The scattering parameter of the finite-range potential 1/r + 6r² in the d wave, bounded by its Born series

In the continuum in three dimensions, H = −∇² + g v(r) (ħ = 1, mass ½), with v(r) = 1/r + 6r² for r < 1 and v = 0 beyond. At zero energy and ℓ = 2 the radial function R approaches r² − a/r³. How tightly do N Born terms confine a at g = 50 and g = −3.5, and what changes with ℓ = 3?

Bounds are rounded outwards (lower ones down, upper ones up), as is the limit on the eigenvalues x, but coefficients in formulas go to the nearest. Percentages, except shares of μ, come from the printed numbers.

Expand R/r² = Σ(−g)ⁿfₙ from the free solution f₀ = 1. Later orders are bounded and solve −fₙ₊₁″ − 6fₙ₊₁′/r = v fₙ with fₙ₊₁′(1) = −5fₙ₊₁(1). Then a = m₀g − m₁g² + m₂g³ − …, with mₙ = fₙ₊₁(1).

v f₀ = 1/r + 6r²
f₁ = 1/2 − r/6 − r⁴/6
m₀ = 1/6 ≈ 0.1666667
v f₁ = 1/(2r) − 1/6 + 3r² − 7r³/6 − r⁶
f₂ = 97/600 − r/12 + r²/84 − r⁴/12 + 7r⁵/300 + r⁸/104
m₁ = 272/6825 ≈ 0.03985348
v f₂ = 97/(600r) − 1/12 + r/84 + 97r²/100 − 7r³/12 + 199r⁴/2100 − r⁶/2 + 389r⁷/2600 + 3r¹⁰/52
f₃ = 14711/327600 − 97r/3600 + r²/168 − r³/2016 − 97r⁴/3600 + 7r⁵/600 − 199r⁶/138600 + r⁸/208 − 389r⁹/327600 − r¹²/3536
m₂ = 1230269/122522400 ≈ 0.01004118
m₃ ≈ 0.002559600, m₄ ≈ 0.0006544123, m₅ ≈ 0.0001674475, m₆ ≈ 0.00004285501

These are moments of a positive measure μ on the eigenvalues x of the Birman–Schwinger kernel K = √v (−∇²)⁻¹ √v, and a = ∫ g dμ/(1 + gx). Here Tr K = 1/2 = 0.5 and Tr K² = 11/150 ≈ 0.073333, which exceeds each x², so 0 < x < 1/3.6. For g > −3.6, Jensen's inequality for dμ shows that (g/6)/(1 + 544g/2275) is below a for repulsion and above it for attraction. For x dμ it gives a ≤ g/6 − (272g²/6825)/(1 + 0.251952g). For (1 − 3.6x)dμ, whose mean is (m₁ − 3.6m₂)/(m₀ − 3.6m₁) ≈ 0.159749, it gives a ≥ 0.0545869g/(1 + 0.159749g) + 0.112080g/(1 + 5g/18). With m₀m₂ − m₁² ≈ 0.000085230, m₀m₃ − m₁m₂ ≈ 0.000026424 and m₁m₃ − m₂² ≈ 1.1837×10⁻⁶, the two-point Gauss rule sharpens the first formula to (g/6 + 0.0118190g²)/(1 + 0.310035g + 0.0138888g²). Decimals are shown rounded, while these formulas, the Born sums and the bounds use unrounded ones. The tables use such rules for N moments, fixing nodes at the ends of the range as needed (Radau, Lobatto), and gaps are relative to a as found by direct integration.

At g = 50 the series diverges, its radius being below m₀/m₁ ≈ 4.182:
N | Born sum | lower | upper | gap
1 | 8.333 | 0.559 | 8.34 | 1030%
2 | −91.30 | 0.643 | 1.642 | 132%
3 | 1164 | 0.680 | 1.007 | 43%
4 | −14830 | 0.739 | 0.931 | 25%
5 | 189700 | 0.742 | 0.772 | 4.0%
6 | −2427000 | 0.7542 | 0.770 | 2.1%
7 | 3.105×10⁷ | 0.7544 | 0.75690 | 0.33%
Direct integration (uncertified) gives 0.75593, so the upper bound has 91% of the slack at N = 4. The hard sphere's a ≤ 1 beats the upper bound up to N = 3.

At g = −3.5 the sector has no bound state, since 3.5 < 3.6:
N | Born sum | lower | upper | gap
1 | −0.5833 | −21.0 | −0.58 | 394%
2 | −1.072 | −18.2 | −3.57 | 282%
3 | −1.502 | −14.56 | −4.71 | 190%
4 | −1.886 | −10.92 | −5.158 | 111%
5 | −2.230 | −5.90 | −5.1819 | 14%
6 | −2.538 | −5.265 | −5.184540 | 1.6%
7 | −2.813 | −5.1875 | −5.1846230 | 0.055%
Direct integration (uncertified) gives −5.1846283, so the four-term sum misses by 64% and the Gauss rule by 0.51%.

With ℓ = 3, R approaches r³ − a/r⁴, R/r³ = Σ(−g)ⁿfₙ, f₀ = 1 and −fₙ₊₁″ − 8fₙ₊₁′/r = v fₙ with fₙ₊₁′(1) = −7fₙ₊₁(1):
v f₀ = 1/r + 6r²
f₁ = 5/14 − r/8 − 3r⁴/22
m₀ = 59/616 ≈ 0.09577922
v f₁ = 5/(14r) − 1/8 + 15r²/7 − 39r³/44 − 9r⁶/11
f₂ = 3393/43120 − 5r/112 + r²/144 − 15r⁴/308 + 13r⁵/880 + 3r⁸/440
m₁ = 2693/194040 ≈ 0.01387858
v f₂ = 3393/(43120r) − 5/112 + r/144 + 10179r²/21560 − 195r³/616 + 149r⁴/2640 − 45r⁶/154 + 21r⁷/220 + 9r¹⁰/220
f₃ = 233537/16299360 − 3393r/344960 + 5r²/2016 − r³/4320 − 10179r⁴/948640 + 13r⁵/2464 − 149r⁶/205920 + 3r⁸/1232 − 7r⁹/10560 − 3r¹²/16720
m₂ ≈ 0.002155795
m₃ ≈ 0.0003409221
Now Tr K = 5/14 ≈ 0.35714 and Tr K² = 643/21560 ≈ 0.029824, so 0 < x < 1/5.7. For g > −5.7, 0.0365453g/(1 + 0.0954066g) + 0.0592340g/(1 + 10g/57) ≤ a ≤ 59g/616 − (2693g²/194040)/(1 + 0.155332g). At g = 50 that is 0.619 ≤ a ≤ 0.832, around the integrated 0.677, a gap of 31% instead of 43%. The Gauss rule (59g/616 + 0.00500663g²)/(1 + 0.197174g + 0.00606297g²) gives a ≥ 0.665. Numerically, the largest x is 1/6.275 instead of 1/3.907, and its share of μ 88% instead of 91%.